Relaxation rate of a birth–death process with saturable gain

A count n = 0, 1, 2, … rises by one at rate b(n) = 4(n + 1)/(n + 2) (saturable gain) and falls by one at rate d(n) = 0.25n(n − 1) + 0.5n/(n + 5) (pairwise competition + Michaelis–Menten removal). Bound the generator's gap Δ, with no cut-off on n.

Bounds are rounded outwards (lower ones down, upper ones up), and the constant B in Hardy's inequality is rounded up. Percentages come from the printed bounds.

For any observable f, the differences f(n+1) − f(n) decay under a tridiagonal matrix whose row n is −d(n), a(n) = b(n) + d(n+1), −b(n+1). Constants drop out, so its lowest level is Δ. A positive trial vector with successive ratios v(n) gives Chen's Barta-type bound Δ ≥ inf κ(n), κ = a(n) − d(n)/v(n−1) − b(n+1)v(n).
With v = 1, κ = (n⁵ + 16n⁴ + 91n³ + 213n² + 117n − 210)/[2(n + 5)(n + 6)(n + 2)(n + 3)], and runs −7/12, 19/84, 0.845, 1.40, 1.93, 2.45, …. Its least value is at n = 0, and gives no bound.

From π(n+1)/π(n) = b(n)/d(n+1), the equilibrium π runs 0.0015, 0.036, 0.151, 0.269, 0.267, 0.169, 0.075, 0.024, 0.0060, …, with median 4. Hardy's inequality gives Δ ≥ 1/(4B), where B is the largest product of a tail's probability and the resistance Σ1/(πb) between it and the median. From the unrounded π, the largest on each side are 0.189 × 3.37 for n ≤ 2 and 0.276 × 1.12 for n ≥ 5. So Δ ≥ 1/(4 × 0.637) ≥ 0.392.

To force κ ≥ x, take p(n) = b(n+1)v(n) from the pivots p(n) = a(n) − x − b(n)d(n)/p(n−1):
n | b | d | a | p at x = 1.42, rounded down | at 1.43, up
0 | 2 | 0 | 25/12 | 0.6633 | 0.6534
1 | 8/3 | 1/12 | 139/42 | 1.554 | 1.54
2 | 3 | 9/14 | 4.6875 | 2.026 | 2.006
3 | 3.2 | 1.6875 | 289/45 | 2.336 | 2.301
4 | 10/3 | 29/9 | 103/12 | 2.565 | 2.486
5 | 24/7 | 5.25 | 1725/154 | 2.763 | 2.531
6 | 3.5 | 171/22 | 343/24 | 3.025 | 2.114
7 | 32/9 | 259/24 | 2090/117 | 3.758 | −1.717
8 | 3.6 | 186/13 | 3069/140 | – | –
As p(7) ≥ b(8), continue with v = 1. Then κ(8 + j) − 1.42 ≥ (25j⁵ + 1329j⁴ + 27667j³ + 280536j² + 1373893j + 2559930)/[50(j + 10)(j + 11)(j + 13)(j + 14)] ≥ 0, so Δ ≥ 1.42. The pivot −1.717 shows that a finite block has a level at or below 1.43, so Δ ≤ 1.43.

The same two tests, with x optimized:
pivots kept | tail v | Δ ≥ | Δ ≤ | width over the best upper bound | seconds
2 | 1 | 0.192 | 1.93 | 122% | 0.3
3 | 1 | 0.699 | 1.82 | 79% | 0.3
5 | 1 | 1.28 | 1.58 | 21% | 0.3
7 | 1 | 1.4139 | 1.444 | 2.1% | 0.3
9 | 1 | 1.42225 | 1.42342 | 0.082% | 0.3
10 | 1 | 1.42245 | 1.42263 | 0.013% | 0.3
12 | 1 | 1.42248 | 1.42250 | 0.0014% | 0.3

So 1.42248 ≤ Δ ≤ 1.42250, a width of 0.0014% of the upper bound. Hardy reaches 28% of that bound. The test function n has ⟨b⟩/Var n ≈ 3.26/1.98, about 1.16 times that bound (uncertified).